Two bosons and an impurity in a one-dimensional trap

Two identical bosons A of mass 4 and an atom B of mass 1 move on a continuous line, each in a harmonic trap with ħ = ω = 1. Pairs repel by gδ(x − x′), with g(AA) = 1 and g(AB) = 0.5. E is the lowest level of even parity of the internal motion, without the centre of mass's ½.

Bounds are rounded outwards (lower ones down, upper ones up). Gaps come from the printed numbers.

In mass-scaled coordinates this is a plane oscillator, where a pair of reduced mass μ makes a δ line of strength γ = g√μ: 1√2 = 1.4142 for AA and 0.5√(4/5) = 0.44721 for AB. Each ordering fills a wedge of angle φ, with cos²φ = 2 × (4/5)/4² = 1/10 (71.57°) for AAB and cos²φ = (4/5) × (4/5)/1² = 16/25 (36.87°) for ABA. Free levels are 1, 3, 3, 5, 5, 5, 7, 7, …, and hard cores on all three pairs give 1 + 180°/71.57° in AAB, so 1 ≤ E ≤ 3.516.

In the free state with (0, 0) quanta along and across AA, √π V = 1.4142 + 2 × 0.44721 ≈ 2.309, so first order estimates 1 + 2.309/√π = 2.303.

Weinstein weakens each line by letting it act on only n Hermite modes. With G their free resolvent, each negative eigenvalue of 1/γ + G(ε) is a level lifted above ε. Take ε = 1.82 and the mode exp(−x²/2), which leaves 1.32 for the motion across. On one line G = Γ(−0.41)/2Γ(0.09) = −0.1738. Between lines √π G = Σⱼ C(2j, j) 4⁻ʲ cos²ʲφ/(2j + 1 − ε):
AA and AB: −1/0.82 + (1/20)/1.18 + (3/800)/3.18 + (1/3200)/5.18 + 2.73×10⁻⁵/7.18 + …, so the whole series gives G = −0.6634
AB and the other AB: −1/0.82 + (8/25)/1.18 + (96/625)/3.18 + (256/3125)/5.18 + 0.0459/7.18 + …, so G = −0.4920.
On AA and the normalized sum of the AB modes (whose coupling to AA gains √2), 1/γ + G = [[0.7071 − 0.1738, −0.9382], [−0.9382, 2.2361 − 0.1738 − 0.4920]], with eigenvalues −0.020 and 2.12. Of one free level under 1.82, none can stay, so E ≥ 1.82. At 1.87, [[0.585, −0.881], [−0.881, 1.669]] lifts zero of one, too few.

Rayleigh–Ritz with polynomials in each wedge's polar coordinates gives upper bounds. Gaps are relative to the shift from 1, about 0.888.
n | trial functions | lower | upper | gap | time
1 | 6 | 1.828 | 1.892 | 7.2% | 0.13 s
2 | 15 | 1.8791 | 1.8884 | 1.0% | 0.15 s
4 | 45 | 1.8861 | 1.8882 | 0.24% | 0.14 s
8 | 91 | 1.88760 | 1.88819 | 0.066% | 0.19 s
16 | 191 | 1.88800 | 1.88819 | 0.021% | 0.44 s
32 | 305 | 1.888128 | 1.888190 | 0.0070% | 1.1 s
So 1.888128 ≤ E ≤ 1.888190. Eight modes give 1.401 without AA (whose trial ⟨V⟩ is 0.278) and 1.487 without AB (whose trial ⟨V⟩ is 0.323).

The same methods enclose the other low levels of this symmetry.
level | free | bounds (lower at n = 8) | all cores hard
second | 3 | [3.611704, 3.611707] | 3 + 180°/71.57° ≈ 5.515 in AAB
third | 3 | [3.7434, 3.7447] | 1 + 180°/36.87° ≈ 5.882 in ABA
fourth | 5 | [5.356172, 5.356187] | 1 + 360°/71.57° ≈ 6.030 in AAB
fifth | 5 | [5.574996, 5.575040] | 5 + 180°/71.57° ≈ 7.515 in AAB
sixth | 5 | [5.6583, 5.6601] | 3 + 180°/36.87° ≈ 7.882 in ABA

Scaling all couplings:
g(AA), g(AB) | lower at n = 16 | upper
0.1, 0.05 | 1.1246593 | 1.1246602
0.5, 0.25 | 1.529437 | 1.529489
2, 1 | 2.34346 | 2.34385
10, 5 | 3.22112 | 3.22130